Ground-state conditions on ⟨XX⟩ for the spin-1/2 XYZ model in a field on the ruby lattice with the diameters of its hexagons, J = (1, 1, 1), η = 0.5, Δ = −0.3, h = 2

Spins 1/2 with Pauli matrices X, Y, Z sit on the infinite ruby lattice with the diameters of its hexagons. Its 2D cell has six sites (A1 to A6), and A3(0,1) is A3 shifted by (0,1) cells. Each cell's 15 bonds form three symmetry classes:
class 1, J₁ = 1: A1–A4, A1–A5, A2–A3, A2–A6, A3–A6, A4–A5 (making triangles)
class 2, J₂ = 1: A1–A2, A1–A3(0,1), A2–A4(−1,0), A3–A5(−1,0), A4–A6(0,1), A5–A6 (making hexagons)
class 3, J₃ = 1: A1–A6(−1,1), A2–A5(−1,1), A3–A4(−1,−1) (diameters, making dimers)
H = Σ J (XᵢXⱼ + η YᵢYⱼ + Δ ZᵢZⱼ) − h Σ Zᵢ counts each bond once, with η = 0.5, Δ = −0.3 and h = 2. Bound x₂, the mean of ⟨XX⟩ over the class-2 bonds, from both sides, for every periodic state that has the least energy per site, e.

Bounds and ranges are rounded outwards (lower ends down, upper ends up). Widths and percentages come from the printed numbers.

Let x₁, x₂, x₃ be the means of ⟨XX⟩ over each class, y₁, y₂, y₃ those of ⟨YY⟩ over each class, z₁, z₂, z₃ those of ⟨ZZ⟩ over each class and m that of ⟨Z⟩ over the sites. Then e = x₁ + x₂ + 0.5 x₃ + 0.5 y₁ + 0.5 y₂ + 0.25 y₃ − 0.3 z₁ − 0.3 z₂ − 0.15 z₃ − 2m. A ground state is stationary, ⟨[H, O]⟩ = 0 for any local O. It is also stable, ⟨P†[H, P]⟩ ≥ 0, as no local operator P can lower its energy (Bratteli–Kishimoto–Robinson). Both conditions are linear in the state, so they survive averaging over symmetries.

Call A1 site 0 and its neighbours A4, A5, A2, A3(0,1), A6(−1,1) sites 1 to 5. Then
  [H, X₀]/2i = −2Y₀ − 0.3 Y₀Z₁ − 0.3 Y₀Z₂ − 0.3 Y₀Z₃ − 0.3 Y₀Z₄ − 0.3 Y₀Z₅ − 0.5 Z₀Y₁ − 0.5 Z₀Y₂ − 0.5 Z₀Y₃ − 0.5 Z₀Y₄ − 0.5 Z₀Y₅
  [H, Y₀]/2i = 2X₀ + 0.3 X₀Z₁ + 0.3 X₀Z₂ + 0.3 X₀Z₃ + 0.3 X₀Z₄ + 0.3 X₀Z₅ + Z₀X₁ + Z₀X₂ + Z₀X₃ + Z₀X₄ + Z₀X₅
For P = aX₀ + ibY₀, stability reads a²(2m + 0.6 z₁ + 0.6 z₂ + 0.3 z₃ − y₁ − y₂ − 0.5 y₃) + 2ab(−2 − 1.5 m) + b²(2m + 0.6 z₁ + 0.6 z₂ + 0.3 z₃ − 2x₁ − 2x₂ − x₃) ≥ 0 for all real a and b. In particular a = ±b gives m + 1.2 z₁ + 1.2 z₂ + 0.6 z₃ − y₁ − y₂ − 0.5 y₃ − 2x₁ − 2x₂ − x₃ − 4 ≥ 0 and 7m + 1.2 z₁ + 1.2 z₂ + 0.6 z₃ − y₁ − y₂ − 0.5 y₃ − 2x₁ − 2x₂ − x₃ + 4 ≥ 0.

Any state bounds e from above. These repeat a unit along the given cell vectors, perhaps with commuting or disjoint gates on top, so that interval arithmetic can evaluate them on the infinite lattice.
optimized unit | repeated by | e ≤
18 unentangled spins | (1,1) (1,−2) | −2.7818
twelve spins with 30 commuting gates exp(−iθSᶻSᶻ), one a bond, in local axes | (1,0) (1,−2) | −2.7951
one 16-site and one 2-site cluster | (1,1) (1,−2) | −2.8048
one 12-site cluster joined by four 3-site gates | (1,0) (1,−2) | −2.8110

The matrix ⟨P†Q⟩ over any list of operators is positive semidefinite in every state. A ground state averaged over symmetries keeps its energy, so entries can be equated under translations and 12 point operations, and many vanish or coincide by spin symmetries and time reversal. Optimizing over the remaining entries, or moments, is a semidefinite program, whose dual certificate is verified in interval arithmetic. The list is centred on A1, with 1 included, and reach is the sum of an operator's sites' distances from the centre, in bonds. This positivity uses X, Y, Z to reach 1 (18); H's own bond strings to reach 2 (18); other Pauli strings on bonds to reach 1 (30); products of spins two steps apart to reach 2 (189). Stability uses X, Y, Z to reach 1 (18); bond strings to reach 1 (45). The equations come from those short products O of two listed operators whose commutator needs no new moment. Each row minimizes and maximizes x₂, and also e where no trial energy is assumed.
row | constraints | moments | equations | x₂ | width, of the possible 2 | e | seconds for x₂
1 | positivity, and e at most the unentangled state's | 1474 | 0 | −0.531 to −0.004 | 26% | ≥ −2.8430 | 4
2 | positivity, and e at most the best trial state's | 1474 | 0 | −0.458 to −0.067 | 20% | ≥ −2.8430 | 4
3 | positivity and stationarity, with no trial state | 1474 | 37 | −0.779 to 0.908 | 84% | −2.8429 to 2.8959 | 3
4 | row 3, and stability for P on one site | 1474 | 37 | −0.384 to −0.068 | 16% | −2.8429 to −2.5661 | 5
5 | row 3, and stability for sums of one-site operators | 1474 | 37 | −0.368 to −0.101 | 13% | −2.8429 to −2.6866 | 4
6 | row 5, with bond strings in those sums | 1474 | 37 | −0.326 to −0.126 | 10% | −2.8429 to −2.7934 | 5
7 | row 6 without stationarity | 1474 | 0 | −0.341 to −0.107 | 12% | −2.8430 to −2.7917 | 5
8 | row 6, and e at most the best trial state's | 1474 | 37 | −0.326 to −0.131 | 9.8% | ≥ −2.8429 | 5
9 | row 8 with longer lists | 3147 | 179 | −0.299 to −0.141 | 7.9% | ≥ −2.8416 | 49

Row 9 takes X, Y, Z to reach 2 (54); other Pauli strings on bonds to reach 2 (36); three-spin products to reach 2 (270) for positivity and X, Y, Z to reach 2 (54) for stability. The trial energy alone (row 2) leaves a window of 0.391, stability and stationarity alone (row 6) leave 0.2, and together (row 8) they leave 0.195. With no wavefunction at all, the conditions prove e ≤ −2.7934, which beats the unentangled state but not the best one.

The rows' certificates aren't printed. Row 9 gives the best lower bound on e, and a trial state the best upper one. So −2.8416 ≤ e ≤ −2.8110, which is 0.0292 to 0.0598 below the unentangled state's −2.7818. Diagonalizing 12 sites with periods (1,0) (1,−2) gives an uncertified −2.8180.
The result is −0.299 ≤ x₂ ≤ −0.141, from row 9. The unentangled state has −0.242, and the best trial state has −0.140, which is ruled out. Row 8 also bounds other symmetry-averaged means:
mean | proved range
x₁ | −0.159 to −0.069
x₃ | −0.326 to −0.121
y₁ | 0.033 to 0.072
XX on A1–A6 (2 steps apart) | 0.036 to 0.149
XX on A1–A3 (2 steps apart) | −0.008 to 0.149
XX on A1–A6(1,0) (3 steps apart) | −0.351 to 0.144

At other fields, row 6 needs no trial state to give:
h | x₂ | e | width of e's range, relative to its lower end
0.5 | −0.952 to 0.233 | −1.9254 to −0.6730 | 65%
1 | −0.818 to −0.166 | −2.1054 to −1.6836 | 20%
1.5 | −0.568 to −0.158 | −2.4228 to −2.2847 | 5.7%
2.5 | −0.165 to −0.100 | −3.3122 to −3.2926 | 0.59%
3 | −0.106 to −0.081 | −3.7980 to −3.7893 | 0.23%
4 | −0.066 to −0.059 | −4.7843 to −4.7817 | 0.054%